Order of two Bloch levels at Γ in a tetragonal lattice with space group P4cc

A particle in the infinite continuum has H = −∇² + V, with

V = 0.2 C₁ − 0.2 C₂ − 0.1 C₃
C₁ = cos x + cos y
C₂ = sin 2z
C₃ = sin 2x sin y cos z − sin x sin 2y cos z

The coordinates are the phases bᵢ·r of the cell's reciprocal basis, so ∇² = ∂x² + ∂y² + 1.5∂z², with energies in units of ħ²b₁²/2m. Reciprocal vectors G = (h, j, l) have integer entries, and |G|² = h² + j² + 1.5l².

At Bloch vector k = (0, 0, 0), sector A is even under (x, y, z) → (−x, y, z + π), and odd under (y, x, z + π). Sector B is even under (x, −y, z + π), and odd under (−x, y, z + π). Bound their lowest levels, E_A and E_B, and Δ = E_B − E_A.

Bounds and percentage ranges are rounded outwards (lower limits down, upper ones up). Percentages, and bounds on Δ for this V, come from the printed numbers.

Term by term V ≥ −(0.2×2 + 0.2×1 + 0.1×2) = −0.8, and subdividing the cell proves V ≥ v = −0.601.

Sector A has symmetrized waves of kinetic energy 1, 3.5, 3.5, …, of which twelve are needed.

function | kinetic energy t | mean square
f₁ = cos x − cos y | 1 | 1
f₂ = sin x sin y cos z | 3.5 | 1/8
f₃ = cos 2x − cos 2y | 4 | 1
f₄ = cos 2x cos y − cos x cos 2y | 5 | 1/2
f₅ = sin 2x sin y cos z + sin x sin 2y cos z | 6.5 | 1/4
f₆ = cos x sin 2z − cos y sin 2z | 7 | 1/2
f₇ = cos 3x − cos 3y | 9 | 1
f₈ = sin 2x sin 2y cos z | 9.5 | 1/8
f₉ = cos 2x sin 2z − cos 2y sin 2z | 10 | 1/2
f₁₀ = sin 3x sin y cos z + sin x sin 3y cos z | 11.5 | 1/4
f₁₁ = sin 3x sin 2y cos z + sin 2x sin 3y cos z | 14.5 | 1/4
f₁₂ = sin 4x sin y cos z + sin x sin 4y cos z | 18.5 | 1/4

C₁f₁ = (1/2) f₃
C₂f₁ = f₆
C₃f₁ = f₂ − f₈ + (1/2) f₁₀
Vf₁ = −0.1 f₂ + 0.1 f₃ − 0.2 f₆ + 0.1 f₈ − 0.05 f₁₀
C₁f₃ = (1/2) f₁ + f₄ + (1/2) f₇
C₂f₃ = f₉
C₃f₃ = (1/2) f₅ − (1/2) f₁₁ + (1/2) f₁₂
Vf₃ = 0.1 f₁ + 0.2 f₄ − 0.05 f₅ + 0.1 f₇ − 0.2 f₉ + 0.05 f₁₁ − 0.05 f₁₂

So f₁ has energy θ = 1, and squared couplings (after normalization) w₂ = 0.1²/8 = 0.00125, w₃ = 0.1² = 0.01, w₆ = 0.2²/2 = 0.02, w₈ = 0.1²/8 = 0.00125 and w₁₀ = 0.05²/4 = 0.000625. Orthogonal to f₁ and f₃, H ≥ t + v ≥ 3.5 − 0.601 = 2.899. So E = 0.992 is a lower bound if the Schur complement of H − E on f₁ and f₃ is nonnegative. Each other function lowers that by at most the product of its couplings over t + v − E, which leaves [[a, b], [b, c]], with
a = 0.008 − 0.00125/1.907 − 0.02/5.407 − 0.00125/7.907 − 0.000625/9.907 ≥ 0.00342
c = 3.008 − 0.02/3.407 − 0.000625/4.907 − 0.01/7.407 − 0.02/8.407 − 0.000625/12.907 − 0.000625/16.907 ≥ 2.99818
b = 0.1
As a > 0 and ac ≥ b², E_A ≥ 0.992. From above, f₁ + u f₃ has energy (1 + 0.2 u + 4 u²)/(1 + u²), and u = −0.033 gives E_A ≤ 0.9967.

Sector B starts at t = 1, 2, 2.5, …, of which 17 are needed.

function | t | mean square
g₁ = sin x | 1 | 1/2
g₂ = sin x cos y | 2 | 1/4
g₃ = sin y cos z | 2.5 | 1/4
g₄ = cos x sin y cos z | 3.5 | 1/8
g₅ = sin 2x | 4 | 1/2
g₆ = sin 2x cos y | 5 | 1/4
g₇ = sin x cos 2y | 5 | 1/4
g₈ = sin 2y cos z | 5.5 | 1/4
g₉ = cos 2x sin y cos z | 6.5 | 1/8
g₁₀ = cos x sin 2y cos z | 6.5 | 1/8
g₁₁ = sin x sin 2z | 7 | 1/4
g₁₂ = sin x cos y sin 2z | 8 | 1/8
g₁₃ = cos 2x sin 2y cos z | 9.5 | 1/8
g₁₄ = sin 3y cos z | 10.5 | 1/4
g₁₅ = cos 3x sin y cos z | 11.5 | 1/8
g₁₆ = cos 3x sin 2y cos z | 14.5 | 1/8
g₁₇ = cos 2x sin 3y cos z | 14.5 | 1/8

C₁g₁ = g₂ + (1/2) g₅
C₂g₁ = g₁₁
C₃g₁ = (1/2) g₄ − (1/2) g₈ + (1/2) g₁₃ − (1/2) g₁₅
Vg₁ = 0.2 g₂ − 0.05 g₄ + 0.1 g₅ + 0.05 g₈ − 0.2 g₁₁ − 0.05 g₁₃ + 0.05 g₁₅
C₁g₂ = (1/2) g₁ + (1/2) g₆ + (1/2) g₇
C₂g₂ = g₁₂
C₃g₂ = −(1/4) g₃ + (1/4) g₉ + (1/4) g₁₀ − (1/4) g₁₄ − (1/4) g₁₆ + (1/4) g₁₇
Vg₂ = 0.1 g₁ + 0.025 g₃ + 0.1 g₆ + 0.1 g₇ − 0.025 g₉ − 0.025 g₁₀ − 0.2 g₁₂ + 0.025 g₁₄ + 0.025 g₁₆ − 0.025 g₁₇

Here θ = 1, and w₂ = 0.2²/2 = 0.02, w₄ = 0.05²/4 = 0.000625, w₅ = 0.1² = 0.01, w₈ = 0.05²/2 = 0.00125, w₁₁ = 0.2²/2 = 0.02, w₁₃ = 0.05²/4 = 0.000625 and w₁₅ = 0.05²/4 = 0.000625. Keeping g₁ and g₂, with E = 0.9717 below 2.5 − 0.601:
a = 0.0283 − 0.000625/1.9273 − 0.01/2.4273 − 0.00125/3.9273 − 0.02/5.4273 − 0.000625/7.9273 − 0.000625/9.9273 ≥ 0.01971
c = 0.51415 − 0.0003125/0.9273 − 0.01/3.4273 − 0.0003125/4.9273 − 0.01/6.4273 − 0.0003125/8.9273 − 0.0003125/12.9273 ≥ 0.50921
b = 0.1
As a > 0 and ac ≥ b², E_B ≥ 0.9717. From above, g₁ + u g₂ has energy (1 + 0.2 u + u²)/(1 + 0.5 u²), and u = −0.2 gives E_B ≤ 0.9804.

So far −0.025 ≤ Δ ≤ −0.0116, which already puts B lower. Now let P project on a sector's n functions of least kinetic energy, listed above or not. Ritz's upper bound ignores the rest. Schur's lower bound keeps the couplings to them, but lowers V to −0.601 among them. Aronszajn's lowers W = V + 0.601 ≥ 0 to WP(PWP)⁻¹PW, and also bounds the second level, which Temple's inequality needs.

sector | n | Ritz (upper) | Schur | Aronszajn | Temple | (upper − best lower)/splitting | time
A | 1 | 1.0000 | 0.9912 | 0.9913 | 0.9825 | 44% | 4 ms
A | 3 | 0.9995 | 0.9914 | 0.9915 | 0.9861 | 41% | 4 ms
A | 7 | 0.9962 | 0.9922 | 0.9922 | 0.9870 | 20% | 4 ms
A | 17 | 0.992685 | 0.992620 | 0.992620 | 0.992417 | 0.33% | 5 ms
A | 38 | 0.99262441 | 0.99262409 | 0.99262409 | 0.99262146 | 0.0016% | 8 ms
B | 1 | 1.000 | 0.947 | 0.951 | 0.887 | 250% | 4 ms
B | 4 | 0.9804 | 0.9717 | 0.9719 | 0.9479 | 43% | 4 ms
B | 9 | 0.9768 | 0.9726 | 0.9726 | 0.9549 | 21% | 4 ms
B | 20 | 0.97317 | 0.97301 | 0.97301 | 0.97189 | 0.82% | 6 ms
B | 47 | 0.97302908 | 0.97302845 | 0.97302845 | 0.97301782 | 0.0032% | 12 ms
B | 104 | 0.97302848 | 0.97302847 | 0.97302847 | 0.97302834 | 5.1×10⁻⁵% | 32 ms

Hence −0.01959594 ≤ Δ ≤ −0.01959561, and B is lower. Among all the levels at this k (uncertified), E_B is shared by bands 2 and 3.

First-order perturbation theory gives Δ = 0, missing the splitting. Second order gives 1 − 0.00125/2.5 − 0.01/3 − 0.02/6 − 0.00125/8.5 − 0.000625/10.5 ≈ 0.99262675 for A, which is provably too high, by 0.011% to 0.014% of |Δ|. For B it gives 1 − 0.02/1 − 0.000625/2.5 − 0.01/3 − 0.00125/4.5 − 0.02/6 − 0.000625/8.5 − 0.000625/10.5 ≈ 0.97267250, which is provably too low, by about 1.8% of |Δ|.

By Hellmann–Feynman, ⟨C⟩ is a level's slope in that term's amplitude. Every term has mean 0 in f₁ and g₁. The means in the converged states are uncertified, and the last column is proved.

term | mean in state A | in state B | Δ without the term
C₁ | −0.03 | −0.23 | [0.000046, 0.000047]
C₂ | 0.03 | 0.03 | [−0.0196, −0.0195]
C₃ | 0.01 | 0.01 | [−0.0197, −0.0196]

Removing C₁ reverses the order.